Building a superpotential for a Song–Lin-type potential for strangeonium, one function at a time

In the continuum in three dimensions, H = −2∇² + V(r), in GeV and GeV⁻¹, for two quarks of mass 0.5, with V(r) = −0.9/√r + 0.5√r. Bound the lowest level E with ℓ = 2 and with ℓ = 4 by factorizing H. Errors are relative to the kinetic energy.

Bounds are rounded outwards (lower ones down, upper ones up). Errors come from the printed numbers, unless stated otherwise.

For ℓ = 2 and any φ(r), let A = d/dr − 3/r + φ. On reduced radial functions H = 2A†A + L, where L = V + 2(φ′ + 6φ/r − φ²), so E ≥ inf L (Barta), as A†A ≥ 0. If the solution of Au = 0 has a finite norm and energy, it gives the upper bound ⟨L⟩. Maximizing inf L is a convex problem. Of 29 candidate terms, each step adds the one that does best and can be rounded and proved in interval arithmetic, with near ties going to the shorter formula. A few of the others, picked by rank, are compared with it, using unrounded and uncertified optima. The tables give each step's bounds, L at a few radii, and the time to round and prove the lower bound. Errors are measured from the middle of the node count's interval.

1. Alone, r^(1/4) leaves an error of 8.7%. Using a constant instead would make it 1.9 times as large, and using 1/(20 + r) instead would make it 2.9 times as large. With φ = 0.28r^(1/4), L = 3.5/r^(3/4) − 0.9/√r + 0.3432√r ≥ 1.38, tightest at r ≈ 6.8. Here u = r³ exp(−0.224r^(5/4)).
2. Adding r/(400 + r²) removes 94% of the error. That gain would be 98% as large with r e^(−0.05r), 5.2% with 1/(10 + r) and under 1% with 1/r. With φ = 0.138r^(1/4) + 14.34r/(400 + r²), L = 1.725/r^(3/4) − 0.9/√r + 0.461912√r + 200.76/(400 + r²) − 7.91568r^(5/4)/(400 + r²) − 468.6312r²/(400 + r²)² ≥ 1.4144, tightest at r ≈ 4.7 and 8.9. Here u = r³ (400 + r²)^(−7.17) exp(−0.1104r^(5/4)).
3. Adding r e^(−0.04r²) removes 66% of the error. That gain would be 25% as large with r/√(400 + r²), 3.8% with 1/(20 + r) and under 1% with 1/r. With φ = 0.1r^(1/4) + 17.765r/(400 + r²) + 0.00832r e^(−0.04r²), φ′ = 0.025/r^(3/4) − 17.765(20 + r)(r − 20)/(400 + r²)² + 0.0003328(25 − 2r²)e^(−0.04r²) and L ≥ 1.41576, tightest at r ≈ 3.3, 5.7 and 9.7.

A validated node count gives 1.4164571 < E < 1.4164572, with a kinetic energy near 0.421.
step | lower | error | upper | error | L(3) | L(5) | L(7.2) | L(9.7) | L(10) | time
1 | 1.38 | 8.7% | 1.4200 | 0.84% | 1.610 | 1.412 | 1.382 | 1.417 | 1.423 | 10 ms
2 | 1.4144 | 0.49% | 1.416526 | 0.016% | 1.4264 | 1.4145 | 1.4152 | 1.4149 | 1.4154 | 70 ms
3 | 1.41576 | 0.17% | 1.416488 | 0.0073% | 1.41590 | 1.41584 | 1.41598 | 1.41577 | 1.41580 | 0.1 s

Refitting without one term multiplies the final unrounded error by ∞ (r^(1/4)), 12 (r/(400 + r²)) and 3.0 (r e^(−0.04r²)). At step 3 the dual optimum (uncertified), the lowest-energy distribution that these terms can't rule out, puts probabilities 0.06, 0.52 and 0.42 at r ≈ 3.00, 5.96 and 9.69. Its ⟨r⟩ ≈ 7.35 and ⟨V⟩ ≈ 0.996 compare with the true 7.36 and 0.995.

For ℓ = 4, L = V + 2(φ′ + 10φ/r − φ²).

1. Alone, r^(1/4) leaves an error of 5.7%. Using a constant instead would make it 1.9 times as large, and using 1/(50 + r) instead would make it 2.5 times as large. With φ = 0.27r^(1/4), L = 5.535/r^(3/4) − 0.9/√r + 0.3542√r ≥ 1.818, tightest at r ≈ 10. Here u = r⁵ exp(−0.216r^(5/4)).
2. Adding r/√(400 + r²) removes 98% of the error. That gain would be 99% as large with r e^(−0.02r). With φ = 0.122r^(1/4) + 0.5592r/√(400 + r²), L = 2.501/r^(3/4) − 0.9/√r + 0.470232√r + 12.3024/√(400 + r²) − 0.2728896r^(5/4)/√(400 + r²) − 0.62540928r²/(400 + r²) − 1.1184r²/(400 + r²)^(3/2) ≥ 1.8448, tightest at r ≈ 7.7 and 13. Here u = r⁵ exp(−0.0976r^(5/4) − 0.5592√(400 + r²)).
3. Adding r/(25 + r²) removes 16% of the error. That gain would be 99.6% as large with r/√(4 + r²). With φ = 0.05r^(1/4) + 0.733r/√(400 + r²) + 0.628r/(25 + r²), φ′ = 0.0125/r^(3/4) + 293.2/(400 + r²)^(3/2) − 0.628(5 + r)(r − 5)/(25 + r²)² and L ≥ 1.84491, tightest at r ≈ 8.1 and 13.

A validated node count gives 1.84547804 < E < 1.84547805, with a kinetic energy near 0.480.
step | lower | error | upper | error | L(5) | L(8.2) | L(11) | L(14) | L(20) | time
1 | 1.818 | 5.7% | 1.8484 | 0.61% | 2.045 | 1.842 | 1.820 | 1.850 | 1.968 | 10 ms
2 | 1.8448 | 0.14% | 1.8454857 | 0.0016% | 1.85476 | 1.84488 | 1.84514 | 1.84495 | 1.8606 | 80 ms
3 | 1.84491 | 0.12% | 1.8454839 | 0.0012% | 1.85244 | 1.84492 | 1.84522 | 1.84499 | 1.8600 | 0.1 s

At step 3 the dual optimum (uncertified), the lowest-energy distribution that these terms can't rule out, puts probabilities 0.466 and 0.534 at r ≈ 8.15 and 13.4. Its ⟨r⟩ ≈ 11.0 and ⟨V⟩ ≈ 1.36 compare with the true 11.0 and 1.37.

These factorizations alone put the excitation energy between 0.4284 and 0.4298.